A correlation in the Ising antiferromagnet on the martini lattice with two types of bond

The infinite martini lattice has sites A, B, C and D in each cell (x,y). With a bare letter meaning cell 0, the bonds of type 1 are the translates of A–B, A–C and B–C; those of type 2 are the translates of A–D(0,−1), B–D(−1,0) and C–D. Each site has a spin + or −, and δᵢⱼ is 1 for equal spins and 0 otherwise. The Boltzmann weight has a factor (1/5)^δᵢⱼ for each bond of type 1 and (1/2)^δᵢⱼ for each bond of type 2. Up to a shift of the energy's zero, that is H = −ΣJσᵢσⱼ with βJ₁ = −0.805 and βJ₂ = −0.347. Bound ⟨δᵢⱼ⟩ on sites C and D, averaged over the lattice's symmetries, in any periodic Gibbs state.

Bounds are rounded outwards (lower ones down, upper ones up), and the gaps between them come from the printed numbers.

Averaging over lattice symmetries and reversing all spins keeps a state Gibbs. In a Gibbs state any finite set of free sites has Boltzmann probabilities given its boundary (the Dobrushin–Lanford–Ruelle equations), but the boundary's distribution is unknown. So any quantity's average lies between its least and greatest conditional mean, and terms that average to zero by symmetry may be added to it first. The tables give these conditional means, with one boundary state for each distinct row of means, and in each ⟨X⟩ is the wanted average.

Let site 0 = A be free, with the boundary 1 = B, 2 = C, 3 = D(0,−1). Take X = δ₀₃, Y = (δ₀₁ + δ₀₂)/2 and V = δ₁₂. By symmetry ⟨Y⟩ = ⟨V⟩.
boundary | odds +:− | X | Y | V | X − (3/14)(Y − V) | X + (5/12)(Y − V)
+++ | 1:50 | 1/51 | 1/51 | 1 | 0.230 | −0.389
++− | 2:25 | 25/27 | 2/27 | 1 | 1.124 | 0.540
+−+ | 1:2 | 1/3 | 1/2 | 0 | 19/84 | 13/24
X − (3/14)(Y − V) is least at +−+, so ⟨X⟩ ≥ 19/84. X + (5/12)(Y − V) is greatest at +−+, so ⟨X⟩ ≤ 13/24.

Let site 0 = D be free, with the boundary 1 = A(0,1), 2 = B(1,0), 3 = C. Take X = (δ₀₁ + δ₀₂ + δ₀₃)/3.
boundary | odds +:− | X
+++ | 1:8 | 1/9
++− | 1:2 | 4/9
X is least at +++, so ⟨X⟩ ≥ 1/9. X is greatest at ++−, so ⟨X⟩ ≤ 4/9.

Let sites 0 = A and 1 = B be free, with the boundary 2 = C, 3 = D(0,−1), 4 = D(−1,0). Take X = (δ₀₃ + δ₁₄)/2, Y = δ₀₁ and V = (δ₀₂ + δ₁₂)/2. By symmetry ⟨Y⟩ = ⟨V⟩.
boundary | odds ++:+−:−+:−− | X | Y | V | X + (1/8)(Y − V) | X + (11/15)(Y − V)
+++ | 1:50:50:100 | 17/67 | 101/201 | 17/67 | 0.285 | 0.436
++− | 2:25:100:50 | 17/59 | 52/177 | 43/118 | 791/2832 | 0.236
+−− | 4:50:50:25 | 25/43 | 29/129 | 18/43 | 0.557 | 170/387
X + (1/8)(Y − V) is least at ++−, so ⟨X⟩ ≥ 791/2832. X + (11/15)(Y − V) is greatest at +−−, so ⟨X⟩ ≤ 170/387.

Let sites 0 = D(−1,0), 1 = A and 2 = B be free, with the boundary 3 = A(−1,1), 4 = C(−1,0), 5 = C, 6 = D(0,−1). Take X = δ₀₂, Y = δ₀₁, V = δ₀₅ and W = δ₀₃. By symmetry ⟨Y⟩ = ⟨V⟩ and ⟨X⟩ = ⟨W⟩.
boundary | odds +++:++−:+−+:+−−:−++:−+−:−−+:−−− | X | Y | V | W | X − (6/25)(Y − V) + (4/25)(X − W) | X − (5/23)(Y − V) − (4/27)(X − W)
++++ | 1:50:50:100:8:100:400:200 | 39/101 | 217/303 | 67/303 | 67/303 | 0.294 | 0.254
+++− | 2:100:25:50:16:200:200:100 | 109/231 | 134/231 | 59/231 | 59/231 | 0.429 | 0.369
++−+ | 25:50:50:4:200:100:400:8 | 61/279 | 161/279 | 236/279 | 43/279 | 2047/6975 | 0.268
++−− | 50:100:25:2:400:200:200:4 | 31/109 | 118/327 | 268/327 | 59/327 | 0.411 | 0.369
+−++ | 1:50:50:100:2:25:100:50 | 1/3 | 67/126 | 67/126 | 67/126 | 0.302 | 0.363
+−+− | 2:100:25:50:4:50:50:25 | 1/3 | 59/102 | 59/102 | 59/102 | 0.294 | 509/1377
+−−+ | 25:50:50:4:50:25:100:2 | 1/3 | 59/102 | 59/102 | 43/102 | 0.319 | 0.346
+−−− | 50:100:25:2:100:50:50:1 | 1/3 | 67/126 | 67/126 | 59/126 | 0.312 | 0.353
X − (6/25)(Y − V) + (4/25)(X − W) is least at ++−+, so ⟨X⟩ ≥ 2047/6975. X − (5/23)(Y − V) − (4/27)(X − W) is greatest at +−+−, so ⟨X⟩ ≤ 509/1377.

Let sites 0 = A, 1 = B and 2 = C be free, with the boundary 3 = D(0,−1), 4 = D(−1,0), 5 = D. Take X = (δ₀₃ + δ₁₄ + δ₂₅)/3.
boundary | odds +++:++−:+−+:+−−:−++:−+−:−−+:−−− | X
+++ | 1:50:50:100:50:100:100:8 | 67/153
++− | 2:25:100:50:100:50:200:4 | 161/531
X is least at ++−, so ⟨X⟩ ≥ 161/531. X is greatest at +++, so ⟨X⟩ ≤ 67/153.

Using every such identity gives a linear program for the boundary states' probabilities. Each row below adds one set of free sites, which replaces any that it contains. Gaps are relative to |⟨δᵢⱼ⟩ − 1/2|, the distance from random states, which is 0.168 at the last row's midpoint.
region added | unknowns | ⟨δᵢⱼ⟩ ≥ | ⟨δᵢⱼ⟩ ≤ | gap | time
each single site | 5 | 0.227 | 0.445 | 130% | 0.02 s
A, B | 5 | 0.280 | 0.438 | 94% | 0.01 s
D(0,−1), A | 9 | 0.280 | 0.438 | 94% | 0.01 s
A, B, C | 8 | 0.303 | 0.438 | 80% | 0.01 s
D(−1,0), A, B | 10 | 0.303 | 0.364 | 36% | 0.02 s
D(−1,0), A, B, C | 6 | 0.312 | 0.364 | 31% | <0.01 s
D(0,−1), A(1,−1), B(1,−1), A, B | 16 | 0.312 | 0.359 | 28% | 0.02 s
D(0,−1), A(1,−1), B(1,−1), A, B, C | 16 | 0.327 | 0.340 | 7.7% | 0.03 s
D(0,−1), A(1,−1), B(1,−1), C(1,−1), A, B, C | 10 | 0.327 | 0.340 | 7.7% | 0.02 s
A, B, C, D, A(1,0), B(1,0), A(0,1), B(0,1) | 30 | 0.327 | 0.338 | 6.5% | 0.1 s

In row 10, the range is [0.304, 0.364] from one region and its own symmetries alone, the same with identities between single sites and [0.327, 0.339] with those between pairs. With the weight (1/5)^(δᵢⱼ) changed to w^(δᵢⱼ), row 10 gives [0.326, 0.339] at w = 1/15, [0.326, 0.339] at w = 1/8, [0.328, 0.337] at w = 1/3 and [0.329, 0.336] at w = 1/2.